Lowest level of a double bend of a quantum well with 200 meV barriers

In this cross-section the outer rectangles reach to infinity. The inner columns are 5, 3 and 3 nm wide, and the inner row is 6 nm high.

  1   [2]   3    4    5
  6   [7]  [8]  [9]  10
 11   12   13  [14]  15

Brackets mark the well material, with V = 0 and effective mass m = 0.1. Elsewhere V = 200 meV and m = 0.1. Bound the lowest level E of −∇·c∇ + V in the plane, where c = (38.1/m) meV·nm², and its binding energy below the continuum of the quantum wells. Where is the coarse lower bound's slack?

Bounds, including those on the binding energy, are rounded outwards (lower ones down, upper ones up). Gaps and binding energies come from the printed bounds.

In meV and nm, c = 381.0 throughout. Motion along any one column or row costs at least that line's one-dimensional lowest level ε.

line | well widths | ε ≥
column 1, 6, 11 | no well | 200
column 2, 7, 12 | unbounded | 0
column 3, 8, 13 | 6 nm | 47.6
column 4, 9, 14 | unbounded | 0
column 5, 10, 15 | no well | 200
row 1, 2, 3, 4, 5 | 5 nm | 59.9
row 6, 7, 8, 9, 10 | 11 nm | 19.7
row 11, 12, 13, 14, 15 | 3 nm | 101.9

The outermost lines put the continuum's edge between 59.9316 and 59.9317. With ε as the potential along the other axis, and c throughout, the adiabatic bound is E ≥ 35.7 by columns and 46.3 by rows. Hard walls around an 11×6 nm rectangle give E ≤ 381.0×157π²/4356 ≤ 135.6, too high to show binding.

Hersch's method gives each shared border its own number p, and adds p∫ψ² over that border to the energy on one side and −p∫ψ² on the other, which changes nothing in total. Each rectangle then separates into intervals with these Robin coefficients at their ends (c∂ψ/∂n + pψ = 0), and E is at least the lowest rectangle's level. The table gives each interval's two coefficients and its ground state, with rounded constants and coordinates measured within the rectangle, and adds up the exact levels, each rounded down.

rectangle | x ends: ground state | y ends: ground state | level ≥
1 | (open, −235): exp(0.617x) | (−20, open): exp(−0.0525y) | 200 − 145.0 − 1.1 = 53.9
2 | (235, 185): sin(0.383x + 0.56) | (−40, open): exp(−0.105y) | 56.0 − 4.2 = 51.8
3 | (−185, 95): cosh(0.502(3−x) + 0.55) | (−140, open): exp(−0.367y) | 200 − 96.0 − 51.5 = 52.5
4 | (−95, 175): sinh(0.192(3−x) + 0.45) | (−225, open): exp(−0.591y) | 200 − 14.1 − 132.9 = 53.0
5 | (−175, open): exp(−0.459x) | (−160, open): exp(−0.420y) | 200 − 80.4 − 67.2 = 52.4
6 | (open, −250): exp(0.656x) | (170, 20): sin(0.223y + 0.46) | 200 − 164.1 + 18.9 = 54.8
7 | (250, 10): sin(0.259x + 0.38) | (245, 40): sin(0.261y + 0.39) | 25.5 + 25.9 = 51.4
8 | (−10, 60): cos(0.187x + 0.14) | (205, 140): sin(0.316y + 0.53) | 13.3 + 38.1 = 51.4
9 | (−60, 255): sin(0.207(3−x) + 0.30) | (105, 225): sin(0.305(6−y) + 0.48) | 16.2 + 35.4 = 51.6
10 | (−255, open): exp(−0.669x) | (65, 160): sin(0.264(6−y) + 0.56) | 200 − 170.7 + 26.5 = 55.8
11 | (open, −165): exp(0.433x) | (open, −170): exp(0.446y) | 200 − 71.5 − 75.9 = 52.6
12 | (165, −20): sin(0.179x + 0.39) | (open, −245): exp(0.643y) | 200 + 12.1 − 157.6 = 54.5
13 | (20, −90): cosh(0.299x + 0.18) | (open, −205): exp(0.538y) | 200 − 34.0 − 110.4 = 55.6
14 | (90, 225): cos(0.461x − 0.47) | (open, −105): exp(0.276y) | 80.8 − 29.0 = 51.8
15 | (−225, open): exp(−0.591x) | (open, −65): exp(0.171y) | 200 − 132.9 − 11.1 = 56.0

Hence E ≥ 51.4, set by rectangles 7 and 8. Subdividing tightens this. Each row below uses the optimal p on its grid for the lower bound, and Rayleigh–Ritz with piecewise biquadratic functions for the upper one. Those end in exponential tails.

parts per inner side | per open side | numbers p | lower | upper | gap/binding | time
1 | 1 | 22 | 51.84 | 56.59 | 74% | 7 ms
2 | 2 | 104 | 53.04 | 53.79 | 12% | 20 ms
4 | 4 | 448 | 53.36 | 53.52 | 2.5% | 50 ms
8 | 8 | 1856 | 53.463 | 53.502 | 0.61% | 0.2 s
16 | 17 | 8068 | 53.4906 | 53.5000 | 0.15% | 1.3 s

It binds by 6.4316 to 6.4411 meV (the table divides by the first), where the adiabatic bound allows 13.7 and the certificate 8.6.

With undivided rectangles, the best p makes all 15 levels equal, and their Lagrange multipliers act as probabilities. On the best trial state the 15 inequalities have a total slack of 53.5000 − 51.84 ≈ 1.7. The shares, uncertified, are:

rectangle | multiplier | trial probability | slack
7 | 30.3% | 33.5% | 20.2%
2 | 28.1% | 25.5% | 18.9%
8 | 22.5% | 21.9% | 15.4%
9 | 8.6% | 8.5% | 5.5%
3 | 2.9% | 3.2% | 29.0%
1 | 1.7% | 1.4% | 0.7%
14 | 1.9% | 1.4% | 2.9%
6 | 0.9% | 1.2% | 0.2%
13 | 1.1% | 1.1% | 4.7%
12 | 0.8% | 1.0% | 0.2%
10 | 0.5% | 0.6% | 0.1%
4 | 0.4% | 0.5% | 1.7%
the other three together | 0.3% | 0.2% | 0.5%